Casimir inequalities for the spin-2 Heisenberg J₁–J₂ chain

Each site n ∈ ℤ has a spin Sₙ of length 2 (ħ = 1), and

H = Σₙ [2 Sₙ·Sₙ₊₁ + Sₙ·Sₙ₊₂].

Bound the ground-state energy per site, e, in exact rationals by adding angular momenta.

Bounds and percentage ranges are rounded outwards (lower ends down, upper ends up). The gap and percentages come from the printed bounds.

Averaged over n, let x = ⟨Sₙ·Sₙ₊₁⟩ and y = ⟨Sₙ·Sₙ₊₂⟩, so that e = 2x + y. A block here is two groups of spins, with one coupling inside each and one between them. The pairs in a group of total length A add up to [A(A + 1) − Σs(s + 1)]/2, and groups of lengths A ≥ B have a scalar product in [−B(A + 1), AB]. A block's lowest level is a linear inequality on the means, and a linear program combines these.

Single bonds give x ≥ −6 and y ≥ −6, so e ≥ −12 − 6 = −18.

Blocks of three spins:
- (S₁ + S₂ + S₃)² ≥ 0 puts its three pairs' sum at or above (0 − 3×6)/2, so 2x + y ≥ −9 (the last optimum had −18).
Then e = (2x + y) ≥ −9. An optimal point is x = −3, y = −3.

Blocks of four spins:
- With S₂ + S₃ of length 0, 1, 2, 3 or 4, 2 (S₁ + S₄)·(S₂ + S₃) + 5 S₂·S₃ is at least −30, −35, −35, −30 or −20, so 9x + 4y ≥ −35 (was −39).
- With S₂ + S₃ of length 0, 1, 2, 3 or 4, 3 (S₁ + S₄)·(S₂ + S₃) + 5 S₂·S₃ is at least −30, −40, −45, −45 or −40, so 11x + 6y ≥ −45 (was −51).
Then e = (1/10)(9x + 4y) + (1/10)(11x + 6y) ≥ −7/2 − 9/2 = −8. An optimal point is x = −3, y = −2. Such blocks of five or six gain nothing in x and y alone.

All two-group blocks of up to six among seven consecutive spins, with 6 unknowns, stay at −8.

From above, take products of blocks in which two groups at full length are coupled to their least total spin. The projection theorem gives the moments, and a bond between blocks has their product. Periods of 1, 2, 3, 4 and 6 sites were searched.
- Single spins, repeated every two sites: point S₁ up and S₂ down. Then x = −4 and y = 4, so e ≤ −4.
- Pairs, repeated every two sites: couple S₁ with S₂ to a singlet, so that ⟨S₁·S₂⟩ = −6. Then x = (−6 + 0)/2 = −3 and y = 0, so e ≤ −6.
- Up to four spins: nothing lower was found.

Numerically, locally translation-invariant density matrices on 5 spins certify e ≥ −7.626 (1 s), and a matrix-product state of bond dimension 32 certifies e ≤ −7.301 (1 s). The gap between the rational bounds −8 and −6 is 2.00, about 27% of |e| ≈ 7.301. By the numerical bounds, the rational lower bound's own error is 18 to 35% of that gap.

The matrix-product state has x = −3.086 and y = −1.128 (uncertified). Its excess over −8, which includes its own error, is the sum of each inequality's slack times its multiplier:

inequality | slack | multiplier | product
9x + 4y ≥ −35 | 2.714 | 1/10 | 0.271
11x + 6y ≥ −45 | 4.286 | 1/10 | 0.429

These products, from the rounded means, add up to 0.700.

With coupling J on the y bonds, e = 2x + Jy. Other blocks then matter too:
- S₂·(S₁ + S₃) ≥ −2×(4 + 1), so x ≥ −5.
- With S₁ + S₃ of length 0, 1, 2, 3 or 4, 2 S₂·(S₁ + S₃) + S₁·S₃ is at least −6, −11, −15, −16 or −16, so 4x + y ≥ −16.
- S₃·(S₁ + S₅) ≥ −2×(4 + 1), so y ≥ −5.

J | optimal x, y | e ≥
0 to 1/2 | −5, 4 | −10 + 4J
1/2 to 8/9 | −29/7, 4/7 | −58/7 + (4/7)J
8/9 to 12/11 | −3, −2 | −6 − 2J
12/11 to 8 | −15/11, −5 | −30/11 − 5J